Casimir bounds for Fe₁₀Mn as a pair of 5-rings joined through a linking site

Sites 1…10 are Fe³⁺ (s = 5/2); site 11 is Mn³⁺ (s = 2). H = Σ J Sᵢ·Sⱼ over 12 bonds (model values, cm⁻¹):
J = 10 on 1–2, 1–5, 1–11, 2–3, 3–4, 4–5, 6–7, 6–10, 6–11, 7–8, 8–9, 9–10
Bound E₀, the lowest of its 3.0×10⁸ energies, by splitting H into solvable pieces.

Bounds are rounded outwards (lower ones down, upper ones up). Gaps, the slack and its shares come from the printed numbers.

If H is a sum of pieces, E₀ is at least the sum of their lowest eigenvalues. S(A) sums the spins on the sites A, so S(A)² = Σ s(s+1) + 2Σ Sᵢ·Sⱼ. Two such spins of sizes a and b, coupled to c (written a ⊗ b → c), have S(A)·S(B) = [c(c+1) − a(a+1) − b(b+1)]/2. Images are under the 8 symmetries generated by (7 10)(8 9), (2 5)(3 4) and (1 6)(2 7)(3 8)(4 9)(5 10).

Minimizing each bond, E₀ ≥ −10×10×(5/2)×(5/2 + 1) − 2×10×2×(5/2 + 1) = −1015. That would need S₁·S(2,5,11) = −2×8.75 − 7 = −24.5, below its minimum −20.

A star is a site with some of its neighbours. A linear program shares the couplings among stars:
  5 S₁·S(2,5,11) ≥ −5×(5/2)×(7 + 1) = −100; likewise S₆·S(7,10,11)
  5 S₂·S(1,3) ≥ −5×(5/2)×(5 + 1) = −75; likewise S₅·S(1,4), S₇·S(6,8) and S₁₀·S(6,9)
  5 S₃·S(2,4) ≥ −5×(5/2)×(5 + 1) = −75; likewise S₄·S(3,5), S₈·S(7,9) and S₉·S(8,10)
  5 S₁₁·S(1,6) ≥ −5×2×(5 + 1) = −60
Pairs in several pieces get their full J: 2×5 = 10 on 1–2, 1–11, 2–3, 3–4 (and pairs equivalent by symmetry). So E₀ ≥ −2×100 − 4×75 − 4×75 − 60 = −860.

S(A)², S(B)² and S(A)·S(B) commute, so mixed pieces are solvable too, bonded or not:
  −(3/4) S(1,2,5)·S(3,4,11) + (3/20) S(1,2,5)² + (7/10) S(3,4,11)² is least at 1/2 ⊗ 0 → 1/2: −(3/4)×0 + (3/20)×(3/4) + (7/10)×0 = 9/80 [2 images]
  −(7/5) S(2,3)·S(1,5,11) + (43/40) S(2,3)² + (13/40) S(1,5,11)² is least at 0 ⊗ 0 → 0: −(7/5)×0 + (43/40)×0 + (13/40)×0 = 0 [4 images]
  (57/10) S₁·S(2,5,11) + (41/40) S(2,5,11)² is least at 5/2 ⊗ 6 → 7/2: (57/10)×(−35/2) + (41/40)×42 = −567/10 [2 images]
  −(11/20) S₁₁·S(1,2,5) + (9/40) S(1,2,5)² is least at 2 ⊗ 3/2 → 7/2: −(11/20)×3 + (9/40)×(15/4) = −129/160 [2 images]
  (43/10) S₂·S(1,3) + (43/40) S(1,3)² is least at 5/2 ⊗ 5 → 5/2: (43/10)×(−15) + (43/40)×30 = −129/4 [4 images]
  (43/10) S₃·S(2,4) + (43/40) S(2,4)² is least at 5/2 ⊗ 5 → 5/2: (43/10)×(−15) + (43/40)×30 = −129/4 [4 images]
  (43/10) S₁₁·S(1,6) ≥ −(43/10)×2×(5 + 1) = −258/5
Pairs in several pieces get their full J: 57/10 + 43/10 + 13/20 + 9/20 + 3/10 − 7/5 = 10 on 1–2; 43/20 − 3/4 − 7/5 = 0 on 1–3, 2–4; 57/10 + 43/10 + 2×13/20 − 11/20 − 3/4 = 10 on 1–11; 2×43/10 + 43/20 − 3/4 = 10 on 2–3; 41/20 + 9/20 + 3/10 − 2×7/5 = 0 on 2–5; 41/20 + 13/20 − 11/20 − 3/4 − 7/5 = 0 on 2–11; 2×43/10 + 7/5 = 10 on 3–4; 7/5 − 7/5 = 0 on 3–11 (and pairs equivalent by symmetry). Subtract the squares' s(s+1) terms, (751/20)×(35/4) + (19/4)×6 = 5713/16. So E₀ ≥ 2×9/80 − 2×567/10 − 2×129/160 − 4×129/4 − 4×129/4 − 258/5 − 5713/16 = −15629/20.

Any state's mean energy bounds E₀ from above. A collinear state with 2, 4, 7, 9, 11 down frustrates 1–5, 6–10 and gives −8×62.5 − 2×50 + 2×62.5 = −475. In a coupled state Sᵢ acts as gᵢS(A) (projection theorem), with g = 1 at first. Joining A to B adds the energy K times the product S(A)·S(B), where K = Σ J gᵢgⱼ over the bonds between them:
  Align S(1,3) to 5: g = 1/2.
  Align S(7,9) to 5: g = 1/2.
  S₄ with S₅, 5/2 ⊗ 5/2 → 2: product (6 − 8.75 − 8.75)/2 = −5.75, K = 10, energy −57.5; g scales by 1/2 and 1/2.
  S(7,9) with S₈, 5 ⊗ 5/2 → 5/2: product (8.75 − 30 − 8.75)/2 = −15, K = 2×10×(1/2) = 10, energy −150; g scales by (30 − 15)/8.75 = 12/7 and −5/7.
  S(7,8,9) with S₁₀, 5/2 ⊗ 5/2 → 2: product (6 − 8.75 − 8.75)/2 = −5.75, K = 10×(6/7) = 60/7, energy −345/7; g scales by 1/2 and 1/2.
  S(7,8,9,10) with S₁₁, 2 ⊗ 2 → 4: product (20 − 6 − 6)/2 = 4, K = 0, energy 0; g scales by 1/2 and 1/2.
  S₆ with S(7…11), 5/2 ⊗ 4 → 3/2: product (3.75 − 8.75 − 20)/2 = −12.5, K = 10×(3/14) + 10×(1/4) + 10×(1/2) = 135/14, energy −3375/28; g scales by (8.75 − 12.5)/3.75 = −1 and 2.
  S(1,3) with S₂, 5 ⊗ 5/2 → 5/2: product (8.75 − 30 − 8.75)/2 = −15, K = 2×10×(1/2) = 10, energy −150; g scales by (30 − 15)/8.75 = 12/7 and −5/7.
  S(4,5) with S(6…11), 2 ⊗ 3/2 → 7/2: product (15.75 − 6 − 3.75)/2 = 3, K = 0, energy 0; g scales by (6 + 3)/15.75 = 4/7 and 3/7.
  S(1,2,3) with S(4…11), 5/2 ⊗ 7/2 → 1: product (2 − 8.75 − 15.75)/2 = −11.25, K = 2×10×(2/7)×(6/7) + 10×(3/7)×(6/7) = 60/7, energy −675/7.
So E₀ ≤ −57.5 − 2×150 − 345/7 − 3375/28 − 675/7 = −623.75, with S = 1.

method | certified E₀ | relative gap to −720.54
12 bonds | ≥ −1015.00 | 41%
+ 17 stars | ≥ −860.00 | 19%
19 pieces as above | ≥ −781.45 | 8.5%
best mixed pieces found on pairs, ≤ 6 connected sites, stars or bicliques (<0.1 s) | ≥ −780.94 | 8.4%
SDP, ⟨O†O⟩ ≥ 0 for O linear in the spins (15 moments, <0.1 s) | ≥ −852.81 | 18%
SDP, O quadratic (298 moments, 0.2 s) | ≥ −725.63 | 0.71%
collinear | ≤ −475.00 | 34%
coupled | ≤ −623.75 | 13%
matrix-product state (80 multiplets kept, S = 1, 2 s) | ≤ −720.54 | 0

Uncertified ⟨Sᵢ·Sⱼ⟩, averaged over images, in the matrix-product state (coupled state in brackets): −5.56 (−4.01) on 1–2, −5.56 (−5.19) on 1–11, −6.89 (−6.42) on 2–3, −5.57 (−5.13) on 3–4. The last split's slack, −720.54 + 781.45 = 60.91, divides among its pieces by how far their means in that state (from unrounded correlations) exceed their minima:
piece | mean | minimum | share with images
−1.4 S(2,3)·S(1,5,11) + 1.075 S(2,3)² + 0.325 S(1,5,11)² | 4.5 | 0 | 30%
−0.75 S(1,2,5)·S(3,4,11) + 0.15 S(1,2,5)² + 0.7 S(3,4,11)² | 8.0 | 0.1125 | 26%
4.3 S₂·S(1,3) + 1.075 S(1,3)² | −29.9 | −32.25 | 15%
4.3 S₃·S(2,4) + 1.075 S(2,4)² | −30.54 | −32.25 | 11%
5.7 S₁·S(2,5,11) + 1.025 S(2,5,11)² | −54.6 | −56.7 | 7%
4.3 S₁₁·S(1,6) | −47.8 | −51.6 | 6%
−0.55 S₁₁·S(1,2,5) + 0.225 S(1,2,5)² | 0.6 | −129/160 | 5%